The Hartree–Fock weight in thioformaldehyde, from energy moments

Thioformaldehyde, H₂CS, is planar (yz), with C–S in that order along the twofold axis z. It has C–H = 1.10 Å, C–S = 1.61 Å and ∠HCS = 123°. Ĥ is the Coulomb Hamiltonian of 10 electrons (14 more are frozen) in 9 orbitals: 6a₁² 2b₂² 7a₁² 2b₁² 3b₂² of Hartree–Fock (RHF) in cc-pVDZ, and the 4 virtual combinations closest to the STO-3G space. Its rounded integrals define a finite-basis problem, not the continuum one. Energies are in mEh, with totals counted from E(RHF) = −436.529 Eh. The Fock levels are 6a₁ −809 (38% on C), 2b₂ −633 (53% on C), 7a₁ −538 (64% on S), 2b₁ −415 (59% on S), 3b₂ −348 (91% on S), 3b₁ 148 (59% on C), 8a₁ 502 (42% on C), 4b₂ 615 (52% on H) and 9a₁ 622 (47% on C). Percentages are uncertified weights of orbitals on sets of like atoms and, below, of vectors in excitations i → a of the RHF determinant (only the largest are listed).

ψ is the lowest of 1408 ¹A₁ states (in C₂v), with energy E₀. Bound w = |⟨Φ|ψ⟩|², for the RHF determinant Φ, from its Lanczos coefficients a_k (diagonal) and b_k, which encode its energy moments, and a sharp floor under the second level. Bounds are rounded outwards. Widths are taken from the printed bounds; other table entries, intermediate steps and diagnostics use unrounded values.

As exceptions, (V/D)², the share of the variance and the share of the slack come from the printed numbers.

The second ¹A₁ level (84% 2b₁ → 3b₁), rounded down, is β = 266. A verified Cholesky factorization of Ĥ − β plus a rank-one term proves that only ψ lies below it (this step needs the whole matrix, and is not timed below). So w is Φ's whole weight below 266. These are the heaviest excitations in ψ, each with the norm V and mean energy D of its part of ĤΦ, and the first-order weight (V/D)² (all uncertified):
excitation | coupling V | energy D | (V/D)² | weight in ψ
2b₁² → 3b₁² | 123 | 593 | 0.043 | 0.027
7a₁ 2b₁ → 3b₁ 8a₁ | 117 | 1160 | 0.010 | 0.0059
7a₁ 2b₁ → 3b₁ 9a₁ | 104 | 1351 | 0.0059 | 0.0034
2b₂² → 4b₂² | 108 | 1736 | 0.0039 | 0.0033
6a₁ 2b₂ → 8a₁ 4b₂ | 82 | 1982 | 0.0017 | 0.0020

Their V² make up 47% of the variance, b₁² = 352.31². With a₁ = 0, Cantelli's inequality gives w ≥ 266²/(266² + 352.31²) ≈ 0.363. Next, a₂ = 1693.06, so the Ritz values are 846.53 ∓ √(846.53² + 352.31²) = −70.39 and 1763.45. As E₀ is below the first, averaging (Ĥ − 1763.45)² in Φ gives w ≤ (352.31² + 1763.45²)/1833.84² ≈ 0.962 (Gauss). For the other side, the pivots of the Lanczos matrix minus β start from d₁ = −266, with d₂ = 1693.06 − 266 + 352.31²/266 = 1893.7. Closing the chain with a* = β + b₂²/d₂ = 266 + 710.80²/1893.7 = 532.8 makes β an eigenvalue, with the levels −119.6, 266 and 2079.4 (Gauss–Radau) and the lowest eigenvector (1, −0.3394, 0.3698). No spectrum with these moments has less weight below β (Chebyshev–Markov–Stieltjes), so w ≥ 1/(1 + 0.3394² + 0.3698²) ≈ 0.798.

Repeating this for 10 steps (18 ms to find a_k and b_k), the lowest levels also enclose E₀ (Lehmann, Ritz). The last column uses the uncertified w = 0.93450:
k | a_k | b_k | d_k | a* | E₀ ≥ | E₀ ≤ | w ≥ | w ≤ | width/(1 − w)
1 | 0 | 352 | −266 | −201 | −466.7 | 0 | 0.363 | 1 | 9.7
2 | 1693 | 711 | 1894 | 533 | −119.6 | −70.3 | 0.798 | 0.962 | 2.5
3 | 2611 | 1389 | 2078 | 1194 | −91.1 | −78.3 | 0.894 | 0.950 | 0.85
4 | 3139 | 1739 | 1945 | 1820 | −85.9 | −80.9 | 0.917 | 0.944 | 0.41
5 | 4131 | 2023 | 2311 | 2036 | −84.1 | −82.0 | 0.927 | 0.940 | 0.20
6 | 4436 | 2358 | 2400 | 2584 | −83.48 | −82.54 | 0.9307 | 0.9374 | 0.10
7 | 5182 | 2359 | 2598 | 2408 | −83.22 | −82.78 | 0.9326 | 0.9361 | 0.053
8 | 5391 | 2443 | 2983 | 2267 | −83.08 | −82.88 | 0.9337 | 0.9354 | 0.026
9 | 4905 | 2477 | 2637 | 2593 | −83.016 | −82.928 | 0.93419 | 0.93506 | 0.013
10 | 4843 | 2451 | 2250 | 2936 | −82.996 | −82.953 | 0.93437 | 0.93485 | 0.0073

At k = 3, 72% of the slack is in the lower bound, whose spectrum puts 0.068 at 266. The true second level has 0.0049, and the heaviest excited levels have 0.0049 at 266 (84% 2b₁ → 3b₁), 0.011 at 506 (69% 2b₁² → 3b₁²) and 0.0037 at 544 (53% 3b₂ → 4b₂), uncertified. Lowering β to 92 or −13 would leave w ≥ 0.782 or 0.400. Knowing E₀ = −82.99 would give Eckart's w ≥ 266/348.99 ≈ 0.762, and Gordon's w ≤ 1/(1 + (82.99/352.31)²) ≈ 0.948, and then [0.914, 0.940] at k = 2, [0.9287, 0.9367] at k = 3 and [0.9323, 0.9355] at k = 4.

Varying C–S, with new orbitals each time:
C–S | b₁ | a₂ | b₂ | β | w ≥ (Cantelli) | w at k = 2 | w later | heaviest excitation
1.40 Å | 350 | 1818 | 713 | 365 | 0.521 | [0.867, 0.967] | [0.9480, 0.9505] at k = 6 | 1.8% 2b₁² → 3b₁²
1.61 Å | 352 | 1693 | 711 | 266 | 0.363 | [0.798, 0.962] | [0.9326, 0.9361] at k = 7 | 2.7% 2b₁² → 3b₁²
1.90 Å | 348 | 1525 | 719 | 143 | 0.144 | [0.615, 0.955] | [0.8897, 0.8934] at k = 10 | 3.8% 2b₁² → 3b₁²
2.20 Å | 295 | 1384 | 676 | 45 | 0.022 | [0.338, 0.960] | [0.7129, 0.7159] at k = 13 | 12% 2b₁ → 3b₁
2.60 Å | 230 | 1406 | 499 | −20 | none | [0.030, 0.976] | [0.3627, 0.3695] at k = 20 | 33% 7a₁ 2b₁ → 3b₁ 8a₁

So w falls at each step from 1.40 Å to 2.60 Å.